The one-dimensional soft-Coulomb model of H₃⁺

Two electrons on a continuous line repel by w(r) = 1/√(r² + 0.25), in atomic units. Fixed nuclei of charges 1, 1 and 1 at x = −3, 1 and 3 attract each with v(x) = −1/√((x + 3)² + 0.25) − 1/√((x − 1)² + 0.25) − 1/√((x − 3)² + 0.25). E is the lowest singlet, and E′ the lowest triplet. Nuclear repulsion is not included.

Bounds, including those on v and orbital energies, are rounded outwards (lower ones down, upper ones up). Gaps come from the printed numbers.

Cutting the line at ±9 with Neumann conditions can only lower E, and v ≥ −0.375 outside. With one or two electrons out there, their repulsion dropped and the rest bounded as below, the energy is at least −2.106 − 0.375 = −2.481 or −2 × 0.375 = −0.750. So a lower bound for |x| < 9 holds on the whole line, up to −2.481.

At the nuclei, v(−3) = −2 − 1/√16.25 − 1/√36.25 = −2.414, v(1) = −1/√16.25 − 2 − 1/√4.25 = −2.733 and v(3) = −1/√36.25 − 1/√4.25 − 2 = −2.651. Inside the cuts, orbitals 1 to 5 have energies of at least −2.106, −1.638, −1.577, −0.914, −0.660. Dropping w gives E ≥ −2 × 2.106 = −4.212.

A preliminary trial state gives E ≤ −3.49. Bazley's inequality w ≥ P[P(w + c)⁻¹P]⁻¹P − c holds for any projection P and shift c > 0. If P keeps the orbital products with energy under the cutoff −3.49 + c, all others stay at or above −3.49, and a finite matrix gives the bound. For the orbitals (1,1) alone, ⟨w⟩ ≈ 1.040 would become 1/0.6289 − 0.7 ≈ 0.890 at c = 0.7. The cutoff −2.79 keeps seven singlets and gives −3.498. The best trial state's main configurations in the first eight orbitals have these uncertified weights.
orbitals | energy | in that matrix's lowest state | in the best trial state
(1,2) | −2.106 − 1.638 = −3.744 | 0.4818 | 0.4835
(1,3) | −2.106 − 1.577 = −3.683 | 0.4475 | 0.4500
(1,1) | −2 × 2.106 = −4.212 | 0.0545 | 0.0492
(2,2) | −2 × 1.638 = −3.276 | 0.0146 | 0.0146
(1,5) | −2.106 − 0.660 = −2.766 | left out | 0.0007
(2,3) | −1.638 − 1.577 = −3.215 | 0.0007 | 0.0006
(3,3) | −2 × 1.577 = −3.154 | 0.0005 | 0.0005
all others | – | 0.0004 | 0.0009

Rayleigh–Ritz with walls at ±9 gives upper bounds, and gaps are relative to w's effect, 0.715.
c | cutoff | Neumann states | lower | upper | gap | time
0.7 | −2.79 | 7 | −3.4972 | −3.4950 | 0.31% | 20 ms
1.5 | −1.99 | 19 | −3.49677 | −3.49642 | 0.049% | 30 ms
3 | −0.49 | 58 | −3.496687 | −3.496609 | 0.011% | 40 ms
10 | 6.51 | 248 | −3.4966586 | −3.4966523 | 0.00088% | 80 ms
So −3.4966586 ≤ E ≤ −3.4966523. Removing one electron leaves H₃²⁺ in [−2.10504, −2.10503], costing 1.3916123 to 1.3916286.

The same method encloses the other state.
state | bound without w (inside the cuts) | main orbitals and weight | lower | upper | minus E
lowest triplet | −3.744 | (1,2), 60% | −3.4935698 | −3.4935676 | [0.0030825, 0.0030910]

Moving the three nuclei gives:
spacings | nuclear repulsion | that plus E | E′ − E
3, 1 | w(1) + w(3) + w(4) = 1.4713 | [−2.72336, −2.72331] | [0.07771, 0.07777]
3.5, 1.5 | w(1.5) + w(3.5) + w(5) = 1.1143 | [−2.67345, −2.67343] | [0.01555, 0.01558]
4, 2 | w(2) + w(4) + w(6) = 0.89923168 | [−2.5974270, −2.5974206] | [0.0030825, 0.0030910]
4.5, 2.5 | w(2.5) + w(4.5) + w(7) = 0.7556 | [−2.52471, −2.52470] | [0.00069, 0.00071]
5.5, 3.5 | w(3.5) + w(5.5) + w(9) = 0.5749 | [−2.42465, −2.42464] | [0.00003, 0.00005]
The total rises at each step outwards.